Weighted clusters for the spin-1/2 Heisenberg model in a field on a modulated square lattice, J = (1, 0.4, 1, 0.5), h = 1

Spins 1/2 sit on an infinite square lattice with a periodic pattern of couplings. Its 2D cell has eight sites (A1, A2, B1 to B4, C1, C2), and B4(1,0) is B4 shifted by (1,0) cells. Each cell's 16 bonds form four symmetry classes:
class 1, J₁ = 1: A1–B2, A1–B3, A2–B1, A2–B4 (making three-site paths)
class 2, J₂ = 0.4: A1–B1, A1–B4(1,0), A2–B2(−1,0), A2–B3 (making three-site paths)
class 3, J₃ = 1: B1–C2(0,1), B2–C1(1,−1), B3–C1(0,−1), B4–C2(−1,1) (making three-site paths)
class 4, J₄ = 0.5: B1–C1, B2–C2, B3–C2, B4–C1 (making three-site paths)
H = Σ J Sᵢ·Sⱼ − h Σ Sᶻᵢ counts each bond once, with h = 1 and ħ = 1. Bound the ground-state energy per site, e.

Bounds are rounded outwards (lower ones down, upper ones up), and the levels in the term-by-term sum down. Unless stated otherwise, gaps and percentages come from the printed numbers.

Let c₁, c₂, c₃, c₄ be the means of ⟨S·S⟩ over each class and m(A), m(B), m(C) those of ⟨Sᶻ⟩ over each letter's sites. Then e = 0.5 c₁ + 0.2 c₂ + 0.5 c₃ + 0.25 c₄ − 0.25 m(A) − 0.5 m(B) − 0.25 m(C). Let each bond take the field (5/14)|J| from an A site, (10/29)|J| from a B site and (1/3)|J| from a C site. One bond splits by its total Sᶻ, with levels −0.25 ± √(0.5² + (5/812)²), −41/406, 122/203 in class 1; −0.1 ± √(0.2² + (1/406)²), −41/1015, 244/1015 in class 2; −0.25 ± √(0.5² + (1/174)²), −31/348, 205/348 in class 3; −0.125 ± √(0.25² + (1/348)²), −31/696, 205/696 in class 4. Term by term, e ≥ −0.7501 − (1/2) × 0.3001 − (1/2) × 0.3751 = −1.0877.

Any state bounds e from above. These repeat a unit along the given cell vectors, perhaps with commuting or disjoint gates on top, so that interval arithmetic can evaluate them on the infinite lattice.
optimized unit | repeated by | e ≤
eight unentangled spins | (1,0) (0,1) | −0.4487
eight spins with 16 commuting gates exp(−iθSᶻSᶻ), one a bond, in local axes | (1,0) (0,1) | −0.5435
one 16-site cluster | (2,0) (0,1) | −0.5427
one 16-site and one 8-site cluster joined by four 4-site and one 3-site gate | (1,1) (1,−2) | −0.5575

For Anderson's cluster bound, spread one cell's total couplings, 4 for c₁, 1.6 for c₂, 4 for c₃, 2 for c₄, −2 for m(A), −4 for m(B) and −2 for m(C), over the matching terms in a cluster, to make an operator W. Averaged over its symmetry copies, ⟨W⟩ = 8e in the ground state, so e ≥ λ/8 for its lowest eigenvalue λ. The weights can be tuned, and other terms added with weights that cancel over equivalent places, since neither changes that average. These are five of 38 clusters tried with tuned weights, each the best trade-off of bound and simplicity in its size range, except IV, picked as a weaker contrast:
I, B1 with its four neighbours and two further sites: B1, A1, A2, C1, C2(0,1), B4, B4(1,0)
II, B1 with its four neighbours and four further sites: B1, A1, A2, C1, C2(0,1), B3, B3(0,1), B4, B4(1,0)
III, A1 with its four neighbours and seven further sites: A1, B1, B4(1,0), C2(0,1), B2, B3, A2, A2(1,0), C1, C1(1,0), B2(0,1), B3(0,1)
IV, a square with six of its eight neighbours and two further sites: A1, B1, C2(0,1), B4(1,0), B2, B3, C2, B2(0,1), B3(0,1), A1(0,1), A2, A2(1,0)
V, a square with its eight neighbours and two further sites: A1, B2, C2, B3, A2, A2(1,0), B1, B4(1,0), B1(0,−1), B4(1,−1), C1(0,−1), C1(1,−1), B2(−1,0), B3(1,0)

The table has certified lower bounds on e, with the number of free weights in brackets. The gap is from a row's best bound to the best trial state's energy, relative to that energy's magnitude, 0.5575.
cluster | sites | bonds by class | equal weights | tuned weights | added pair terms | added three-site terms | gap | seconds
I | 7 | 2+2+2+2 | −0.6835 | −0.6251 (8) | −0.6237 (16) | −0.6228 (28) | 12% | 0.5
II | 9 | 3+3+3+3 | −0.6611 | −0.6094 (14) | −0.6037 (34) | −0.6011 (70) | 7.8% | 2
III | 12 | 4+4+4+4 | −0.6659 | −0.6001 (8) | −0.5953 (18) | −0.5943 (34) | 6.6% | 5
IV | 12 | 6+4+2+4 | −0.6756 | −0.6052 (9) | −0.5991 (23) | −0.5971 (49) | 7.1% | 7
V | 14 | 4+6+6+4 | −0.6539 | −0.5899 (11) | −0.5826 (35) | not run | 4.5% | 24
On V, tuned weights close 66% of the gap from −0.6539 and added pair terms 7.6%.

Number the sites of V from 1 to 14. Each row's terms share its weight evenly.
for | terms | equal weight | mean in a ground state of that W | tuned weight
c₁ | 1–2, 1–4 | 2 | −0.455 | 3.86
c₁ | 5–7, 6–8 | 2 | −0.711 | 0.14
c₂ | 1–7, 1–8 | 8/15 | −0.116 | 0.84
c₂ | 2–6, 4–5 | 8/15 | −0.120 | 0.78
c₂ | 5–13, 6–14 | 8/15 | −0.114 | −0.02
c₃ | 2–12, 4–11 | 4/3 | −0.310 | 2.35
c₃ | 3–9, 3–10 | 4/3 | −0.397 | 1.04
c₃ | 11–13, 12–14 | 4/3 | −0.499 | 0.61
c₄ | 2–3, 3–4 | 1 | −0.287 | 1.67
c₄ | 9–11, 10–12 | 1 | −0.328 | 0.33
m(A) | 1 | −2/3 | 0.0001 | −1.79
m(A) | 5, 6 | −4/3 | 0.035 | −0.21
m(B) | 2, 4 | −1 | 0.097 | −3.2
m(B) | 7, 8 | −1 | −0.017 | −0.23
m(B) | 9, 10 | −1 | 0.233 | −0.39
m(B) | 13, 14 | −1 | 0.220 | −0.18
m(C) | 3 | −2/3 | −0.057 | −0.86
m(C) | 11, 12 | −4/3 | −0.040 | −1.14
Equal weights let c₁ be −0.711 on 5–7 but −0.455 on the equivalent 1–2. Tuning gives these two terms the weights 0.070 and 1.9, and both means become −0.374 in a mixture of the tuned W's lowest states. For total Sᶻ = −1, 0, 1, 2, 3, W's lowest levels are −4.5466, −4.6583, −4.7190, −4.7183, −4.6556, and no other sector goes below the least of them. With these rounded weights, interval Cholesky factorization proves W ≥ −4.7191, so e ≥ −0.5899.

That optimum still tells apart operators that the lattice makes equivalent. Added terms equalize the sets (a), (b) and (c) in turn, each the best of up to four tried, using five of the 24 further free weights.
set | added terms | mean just before its turn | weight
(a) | SˣSˣ + SʸSʸ on 2–14, 4–13 | 0.174 | −0.57
(a) | SˣSˣ + SʸSʸ on 7–8 | 0.228 | 0.11
(a) | SˣSˣ + SʸSʸ on 9–10 | 0.242 | 0.46
(b) | Sᶻ₂Sᶻ₁₄, Sᶻ₄Sᶻ₁₃ | 0.016 | −0.31
(b) | Sᶻ₇Sᶻ₈ | 0.046 | 0.05
(b) | Sᶻ₉Sᶻ₁₀ | 0.056 | 0.26
(c) | SˣSˣ + SʸSʸ on 2–7, 4–8 | 0.165 | −0.25
(c) | SˣSˣ + SʸSʸ on 7–13, 8–14 | 0.223 | 0.25
The 18 earlier weights are now 3.88, 0.12, 0.82, 0.81, −0.03, 2.27, 1.28, 0.45, 1.78, 0.22, −1.78, −0.22, −3.24, −0.21, −0.44, −0.11, −1, −1. With this rounding, W ≥ −4.6903, so e ≥ −0.5863, a gain of 0.0036. With unrounded weights, the three steps bring 46%, 34% and 20% of the gain. The table's −0.5826 comes from a separate certificate, with all 35 free weights tuned to seven decimals.

The best lower bound is the table's entry for V with added pair terms, whose certificate isn't printed. So −0.5826 ≤ e ≤ −0.5575, which is 0.1088 to 0.1339 below the unentangled state's −0.4487. Diagonalizing 16 sites with periods (1,1) (1,−1) gives an uncertified −0.5749.
uncertified mean | optimum of cluster V | best trial state | difference × coefficient in e
c₁ | −0.3677 | −0.3533 | 0.0072
c₂ | −0.2219 | −0.1659 | 0.0112
c₃ | −0.3676 | −0.3477 | 0.0100
c₄ | −0.2419 | −0.2222 | 0.0049
m(A) | 0.1078 | 0.1255 | −0.0044
m(B) | 0.1179 | 0.1182 | −0.0002
m(C) | 0.0968 | 0.1112 | −0.0036
The last column adds up to 0.0251, which is cluster V's gap.

Retuning cluster III, without added terms, at other values of h gives these bounds, beside some of its uncertified means:
h | e ≥ | m(A) | m(B) | m(C)
0.25 | −0.5522 | 0.03 | 0.003 | 0.03
0.5 | −0.5607 | 0.06 | 0.04 | 0.06
0.75 | −0.5776 | 0.09 | 0.08 | 0.09
1.25 | −0.6311 | 0.15 | 0.14 | 0.15
1.5 | −0.6712 | 0.17 | 0.16 | 0.17
2 | −0.7775 | 0.26 | 0.25 | 0.24
Used as a trial state at another h, the original ground state has energy e + (−0.25 m(A) − 0.5 m(B) − 0.25 m(C))(h − 1), which can't be below that row's bound. Since e ≤ −0.5575, h = 2 gives 0.25 m(A) + 0.5 m(B) + 0.25 m(C) ≤ (−0.7775 + 0.5575)/(−1) ≤ 0.220 and h = 0.25 gives 0.25 m(A) + 0.5 m(B) + 0.25 m(C) ≥ (−0.5522 + 0.5575)/0.75 ≥ 0.007.